Relaxation rate of a kinetically constrained spin chain

In equilibrium the sites of an infinite chain independently hold 0 or 1, with probabilities 1/2 and 1/2. Site i is redrawn at rate 1 in the surroundings ·01, ·10, ·11 (the dot is site i), and is frozen otherwise. Bound the generator's gap Δ.

All bounds are rounded outwards (lower ones down, upper ones up). The percentage width comes from the printed bounds.

Minus the generator is H = Σhᵢ, where hᵢ = g(1 − average over site i), and the rate g depends on the context, which is written with a dot for that site. A site with 11 on its right is always mobile, so that string can spread to free any site, and only constants are invariant.

On 2 free sites (in parentheses) between fixed ones, the nonzero blocks of H are
(00,01,10,11)01: [[1,−1,0,0], [−1,2,0,−1], [0,0,1,−1], [0,−1,−1,2]]/2, characteristic polynomial x(x − 1)(2x² − 4x + 1), eigenvalues 0, (2 − √2)/2, 1, (2 + √2)/2
(00,01,10,11)10 (and 1 more with this spectrum): [[2,−1,−1,0], [−1,2,0,−1], [−1,0,2,−1], [0,−1,−1,2]]/2, eigenvalues 0, 1 (×2), 2
(01,11)00: [[1,−1], [−1,1]]/2, eigenvalues 0, 1

On 3 free sites, the nonzero blocks of H are
(000,001,010,011,100,101,110,111)01: [[1,−1,0,0,0,0,0,0], [−1,3,0,−1,0,−1,0,0], [0,0,2,−1,0,0,−1,0], [0,−1,−1,3,0,0,0,−1], [0,0,0,0,1,−1,0,0], [0,−1,0,0,−1,3,0,−1], [0,0,−1,0,0,0,2,−1], [0,0,0,−1,0,−1,−1,3]]/2, characteristic polynomial x(x − 1)(2x² − 4x + 1)(8x⁴ − 48x³ + 96x² − 72x + 15), eigenvalues 0, (2 − √2)/2, 0.333, 1, 1.13, …
(000,001,010,011,100,101,110,111)10 (and 1 more with this spectrum): [[2,−1,−1,0,0,0,0,0], [−1,3,0,−1,0,−1,0,0], [−1,0,3,−1,0,0,−1,0], [0,−1,−1,3,0,0,0,−1], [0,0,0,0,2,−1,−1,0], [0,−1,0,0,−1,3,0,−1], [0,0,−1,0,−1,0,3,−1], [0,0,0,−1,0,−1,−1,3]]/2, characteristic polynomial x(x − 1)²(x − 2)²(2x³ − 10x² + 14x − 5), eigenvalues 0, 0.548, 1 (×2), 1.60, 2 (×2), …
(001,011,101,111)00: [[2,−1,−1,0], [−1,2,0,−1], [−1,0,2,−1], [0,−1,−1,2]]/2, eigenvalues 0, 1 (×2), 2
(010,110)00: [[1,−1], [−1,1]]/2, eigenvalues 0, 1

A short certificate, checked exactly, is M = 0.05{h₁,h₂} + 0.65{h₂,h₃} + 0.35{h₃,h₄} − 0.05{h₄,h₅} + 0.41{h₁,h₃} + 0.24{h₂,h₄} + 0.35{h₃,h₅} + 0.4{h₁,h₄} + 0.6{h₂,h₅} + {h₁,h₅} + ΣᵢΣ_P aᵢ(P) Pᵢ ≥ 0, where h = ΣP, with one projector P for each context:
context | a₁, a₂, a₃, a₄, a₅ | 1 − Σa
·01 | 0.29, 0.03, 0.27, 0.25, 0.11 | 0.05
·10 | 0.05, 0.32, 0.3, 0.16, 0.12 | 0.05
·11 | −0.1, 0.35, 0.5, 0.1, 0.1 | 0.05
The anticommutators have total weight 1 at each distance up to 4, as in H², and farther terms commute and have products ≥ 0. So the translates of M add up to at most H² − 0.05H, and Δ ≥ 0.05.

Upper bounds. A test function Σₓe^(ikx)uₓ gives Δ ≤ f/S, its Dirichlet form over its variance, per site. Below, [w] is 1 where the string w occurs and 0 elsewhere. For u = [000000] at k = 0, f sums probability × rate × |change|² over one direction of each move that contributes: 00000(1→0)01 1/256 × 1/2 × 4; 00000(1→0)1 1/128 × 1/2 × 1; 10000(1→0)01 1/256 × 1/2 × 1. S is the Fourier sum of the covariances at all distances. The best few distinct bounds from each length of string, with k the best multiple of π/2 or π/3 for each u:
u | mean | covariance at distance 0, 1, … | k | S | f | Δ ≤
[0] | 1/2 | 1/4 | 0 | 1/4 | 3/16 | 3/4
[00] | 1/4 | 3/16, 1/16 | 0 | 5/16 | 7/32 | 7/10
[01] | 1/4 | 3/16, −1/16 | π | 5/16 | 11/32 | 11/10
[000] | 1/8 | 7/64, 3/64, 1/64 | 0 | 15/64 | 7/64 | 7/15
[100] | 1/8 | 7/64, −1/64, −1/64 | π/2 | 9/64 | 5/64 | 5/9
[0000] | 1/16 | 15/256, 7/256, 3/256, 1/256 | 0 | 37/256 | 7/128 | 14/37
[00000] | 1/32 | 31/1024, 15/1024, 7/1024, 3/1024, … | 0 | 83/1024 | 7/256 | 28/83
[000000] | 1/64 | 63/4096, 31/4096, 15/4096, 7/4096, … | 0 | 177/4096 | 7/512 | 56/177
Optimizing u on 2, 3, 7, 9 sites (2, 4, 64, 256 parameters, 0.5 s) gives Δ ≤ 0.675, 0.437, 0.249, 0.220.

Lower bounds. Let εₘ be the least nonzero level of m consecutive terms with the worst fixed boundary. Terms more than 2 apart commute, so their products are ≥ 0, and ‖h‖ ≤ 1. Squaring the block and adding its translates, as Knabe did, then gives Δ ≥ (mεₘ − 2²)/(m − 2), which no length below makes positive. More flexibly, a semidefinite program makes Σᵢⱼhᵢhⱼ/(m − |i − j|) − γΣhᵢ/m + Y⊗1 − 1⊗Y ≥ 0 on the block, where Y acts on the excited states of m − 1 terms, within each class of strings that they connect. Over all translates Y cancels and only distant products are missing, so H² ≥ γH and Δ ≥ γ.
m | largest matrix | εₘ ≥ | that boundary | unknowns in Y | γ | seconds
3 | 8 | 0.2928 | …01 | 19 | fails (≈ −0.17) | 0.03
4 | 16 | 0.2449 | …01 | 91 | 0.00952 | 0.07
5 | 32 | 0.2329 | …01 | 395 | 0.119 | 0.2
6 | 64 | 0.2145 | …01 | 1643 | 0.135 | 2
7 | 128 | 0.2049 | …01 | 6699 | 0.143 | 52
8 | 256 | 0.1967 | …01 | – | not run | 0.1

What mattered at m = 6. Each version of that inequality is limited by a worst block state (uncertified), whose products at distance 0, 1, … add up to about the best γ, in units of its energy. With Y = 0 it has 9, 9, 16, 24, 13, 29% of its energy on successive terms, whereas Y forces equal shares.
version | % of its energy in the leading contexts | products by distance | γ
Y = 0 | ·01: 73, ·10: 21, ·11: 6 | 1.000, −0.225, −0.931, 0.048, 0.029, 0.003 | none
no products beyond distance 2 | ·01: 67, ·10: 19, ·11: 14 | 1.000, −0.109, −0.926 | none
full | ·01: 68, ·10: 18, ·11: 14 | 1.000, −0.092, −0.854, 0.040, 0.036, 0.004 | 0.135

So 0.143 ≤ Δ ≤ 0.220, a width of 35% of the upper bound.